What does it cost to align the spins of Ge²⁷⁺?

Ge²⁷⁺ (boron-like germanium) has 5 electrons and a fixed nucleus, with H = Σᵢ(−½∇ᵢ² − 32/rᵢ) + W (continuum, nonrelativistic, atomic units), where W sums 1/rᵢⱼ over 10 pairs. Bound the lowest energy E(S) at total spin S = 1/2, 3/2 and 5/2, and compare it with the ground state's, E₀.

Bounds, including those on the percentage cost of full polarization, are rounded outwards (lower ones down, upper ones up). Gaps and percentages come from the printed numbers.

The Hartree–Fock determinant 1s² 2s² 2p ²P° gives E₀ ≤ −1335.0. A multiplet of spin S or more has a component with 5/2 + S electrons up and 5/2 − S down, which fill levels separately. Without W, shell n holds n² of each at −512/n²:

S | up, by shell | down, by shell | Σ 1/(2n²) | E(S) ≥
1/2 | 1 + 2 | 1 + 1 | 11/8 | −1408.0
3/2 | 1 + 3 | 1 | 11/8 | −1408.0
5/2 | 1 + 4 | 0 | 1 | −1024.0

This already excludes S = 5/2 for the ground state. Smearing the 5 electrons to Gaussians of width s lowers their repulsion, and their difference from a screening charge (charges q shaped like exp(−r²/a²)) has a positive Coulomb energy. Dropping that square gives Onsager's inequality W ≥ Σᵢu(rᵢ) − D, with u(r) = maxₛ[Σq erf(r/√(a² + s²))/r − 1/(√(2π)s)] and D = ΣΣqq′/√(π(a² + a′²)). That leaves independent electrons, whose lowest levels we add up. In −½∇² − 32/r + u with no condition on the spin, (q, a) = (1.97, 0.054), (2.99, 0.19) gives D ≤ 81.10 and, per electron, the lower bounds 1s² −476.58, 2s² −108.10, 2p −105.72, so E₀ ≥ −1275.08 − 81.10 ≥ −1356.2.

Refitting the screening for each S, and taking a determinant of that spin, brackets each excitation energy:

S | determinant | E(S) ≤ | E(S) ≥ | E(S) − E₀
1/2 | 1s² 2s² 2p | −1335.0 | −1356.2 | 0 to 21.2
3/2 | 1s² 2s 2p² | −1333.4 | −1353.8 | 0 to 22.8
5/2 | 1s 2s 2p³ | −969.1 | −980.4 | 354.6 to 387.1

Here are the certificates for two of these rows. For S = 3/2, (q, a) = (2.02, 0.055), (2.93, 0.18) and D ≤ 84.11 (the unrounded sum of self-energies near 29.6, 19.0 and a cross term near 35.5). For S = 5/2, (q, a) = (1.54, 0.076), (3.41, 0.19) and D ≤ 65.83 (the unrounded sum of self-energies near 12.4, 24.4 and a cross term near 29.0). Lower bounds on the filled levels:

subshell | S = 3/2 | S = 5/2
1s | 1↑ 1↓ −475.65 | 1↑ −483.31
2s | 1↑ −107.76 | 1↑ −109.27
2p | 2↑ −105.28 | 3↑ −107.32

So E(3/2) ≥ −1269.62 − 84.11 ≥ −1353.8 and E(5/2) ≥ −914.54 − 65.83 ≥ −980.4. As −980.4 > −1335.0, every ground state of Ge²⁷⁺ has S ≤ 3/2. S = 3/2 is not excluded: its determinant is 1.6 above the best one, but its gap is 20.4. Between neighbouring rows the bounds prove E(3/2) < E(5/2).

Each gap, split by evaluating the steps in the determinant, against its exchange energy X (uncertified):

S | gap | smearing loss | dropped square | the rest | X | gap/X
1/2 | 21.2 | 11.5 | 9.5 | 0.2 | 29.6 | 0.72
3/2 | 20.4 | 10.9 | 9.3 | 0.2 | 31.3 | 0.65
5/2 | 11.3 | 4.8 | 6.3 | 0.2 | 26.9 | 0.42

From S = 1/2 to 5/2 the antiparallel pairs, which no Fermi hole keeps apart, go from 6 to 0, and the smearing loss from 39% to 18% of X. Full polarization costs between 26.5% and 28.6% of the total binding energy.